A quantum dot of twelve unit cubes in two layers

Layer 1:
· · A · ·
· · B · ·
C D E · ·
· F G · ·

Layer 2:
· · H · ·
· · · · ·
· I J K L
· · · · ·

Layers are stacked along z, with x to the right and y up the page. Bound the lowest eigenvalue λ of the continuum −∇² in the union of A to L, with ψ = 0 on its surface. Where is the coarse lower bound's slack?

Bounds are rounded outwards (lower ones down, upper ones up). Gaps come from the printed bounds.

Enlarging the dot lowers λ, so the enclosing 5×4×2 box gives λ ≥ π²(1/25 + 1/16 + 1/4) ≥ 3.479. The ball of the same volume 12, with a radius just under 1.4203, lies lower too (Faber–Krahn), so λ ≥ π²/1.4203² ≥ 4.892. Along a wall-to-wall chord of length ℓ, the kinetic energy is at least π²/ℓ² per unit probability. Summed over the axis-parallel chords through a point, 1/ℓ² is 1/16 + 1/9 + 1/4 = 61/144 in E; 1/9 + 1/4 + 1/4 = 11/18 in D; 1/16 + 1/4 + 1 = 21/16 in A, G, I and J; 1/4 + 1/4 + 1 = 3/2 in F; 1/16 + 1 + 1 = 33/16 in B, K and L; 1/9 + 1 + 1 = 19/9 in C; and no less in H. So λ ≥ 61π²/144 ≥ 4.180.

A plane section, which costs at least its own lowest level (certified separately), can replace two of the chords. Each cube then pays for its section and for the chord normal to it.

normal | sections and their lower bounds | a cheapest cube | λ ≥
x | ABEGHJ 7.99; DFI 9.58; C, K, L 19.73 | J: 7.99 + π²/16 | 8.60
y | CDEIJKL 4.49; AH, FG 12.33; B 19.73 | E: 4.49 + π²/16 | 5.10
z | ABCDEFG 4.47; IJKL 10.48; H 19.73 | A: 4.47 + π²/4 | 6.93

The inscribed 2×2×1 box DEFG gives λ ≤ 3π²/2 ≤ 14.81. A better trial state mixes the normalized ground states of four boxes, each extended by zero: u₁ on DEFG (2×2×1, level 14.81), u₂ on DEIJ (2×1×2, level 14.81), u₃ on ABEG (1×4×1, level 20.36) and u₄ on CDE (3×1×1, level 20.84). Where they overlap, (∫uᵢuⱼ, ∫∇uᵢ·∇uⱼ) is (0.360, 2.67) for u₁u₂; (0.360, 4.67) for u₁u₃; (0.487, 6.53) for u₁u₄ and u₂u₄; (0.208, 1.16) for u₂u₃; (0.208, 2.40) for u₃u₄. These are rounded to the safe side, and ψ = 9u₁ + 10u₂ + 2u₃ − u₄ has ∫ψ² ≥ 252.742 and ∫|∇ψ|² ≤ 3220.27, so λ ≤ 12.75.

Hersch's method gives each shared face its own number p, and adds p∫ψ² over that face to the energy on one side and −p∫ψ² on the other, which changes nothing in total. Each cube then separates into intervals with these Robin coefficients at their ends (∞ at walls), and λ is at least the lowest cube's level. The table gives each interval's two coefficients and its ground state, with rounded constants and coordinates measured within the cube, and adds up the exact levels, each rounded down.

cube | x ends: ground state | y | z | level ≥
A | (∞, ∞): sin(πx) | (−2.3, ∞): sinh(2.25(1−y)) | (∞, 3): sin(2.46z) | 9.86 − 5.06 + 6.03 = 10.83
B | (∞, ∞): sin(πx) | (−3, 2.3): cosh(3.00(1−y) + 1.0) | (∞, ∞): sin(πz) | 9.86 − 9.02 + 9.86 = 10.70
C | (∞, −3): sinh(2.98x) | (∞, ∞): sin(πy) | (∞, ∞): sin(πz) | −8.91 + 9.86 + 9.86 = 10.81
D | (3, −0.3): sin(0.958x + 0.31) | (1.6, ∞): sin(2.20(1−y)) | (∞, 1.5): sin(2.17z) | 0.91 + 4.83 + 4.72 = 10.46
E | (0.3, ∞): sin(1.74(1−x)) | (1.4, 3): sin(1.73(1−y) + 0.52) | (∞, 1.3): sin(2.12z) | 3.03 + 2.98 + 4.49 = 10.50
F | (∞, 0.2): sin(1.69x) | (∞, −1.6): sinh(1.43y) | (∞, ∞): sin(πz) | 2.85 − 2.04 + 9.86 = 10.67
G | (−0.2, ∞): sin(1.43(1−x)) | (∞, −1.4): sinh(1.14y) | (∞, ∞): sin(πz) | 2.05 − 1.31 + 9.86 = 10.60
H | (∞, ∞): sin(πx) | (∞, ∞): sin(πy) | (−3, ∞): sinh(2.98(1−z)) | 9.86 + 9.86 − 8.91 = 10.81
I | (∞, −0.1): sin(1.50x) | (∞, ∞): sin(πy) | (−1.5, ∞): sinh(1.29(1−z)) | 2.26 + 9.86 − 1.66 = 10.46
J | (0.1, 3): sin(1.25(1−x) + 0.40) | (∞, ∞): sin(πy) | (−1.3, ∞): sinh(0.978(1−z)) | 1.57 + 9.86 − 0.96 = 10.47
K | (−3, 3): exp(−3x) | (∞, ∞): sin(πy) | (∞, ∞): sin(πz) | −9.00 + 9.86 + 9.86 = 10.72
L | (−3, ∞): sinh(2.98(1−x)) | (∞, ∞): sin(πy) | (∞, ∞): sin(πz) | −8.91 + 9.86 + 9.86 = 10.81

Hence λ ≥ 10.46, set by D and I, which beats the planes' 8.60. Subdividing tightens this. Each row below uses the optimal p on its grid for the lower bound, and Rayleigh–Ritz with piecewise triquadratic functions for the upper one. Graded parts grow as 1:3:5 from both ends.

parts per side | numbers p | functions | lower | upper | gap/upper | time
1 | 13 | 27 | 10.53 | 11.81 | 11% | 9 ms
2 equal | 196 | 447 | 10.76 | 11.59 | 7.2% | 40 ms
4 equal | 1936 | 4767 | 11.08 | 11.49 | 3.6% | 0.4 s
4 graded | 1936 | 4767 | 11.19 | 11.46 | 2.4% | 0.4 s
6 graded | 6948 | 17567 | 11.30 | 11.45 | 1.3% | 2.9 s

With undivided cubes, the best p makes all 12 levels equal, and their Lagrange multipliers act as probabilities. On the best trial state the 12 inequalities have a total slack of 11.45 − 10.53 ≈ 0.92. The shares, uncertified, are:

cube | multiplier | trial probability | slack
E | 31.4% | 33.3% | 42.5%
D | 29.9% | 31.2% | 33.7%
J | 11.6% | 10.3% | 7.1%
I | 8.9% | 8.6% | 4.1%
F | 8.2% | 7.6% | 4.3%
G | 7.0% | 7.2% | 3.5%
B | 1.7% | 1.0% | 3.2%
C | 0.9% | 0.6% | 1.1%
K | 0.4% | 0.2% | 0.5%
the other three together | <0.1% | <0.1% | <0.1%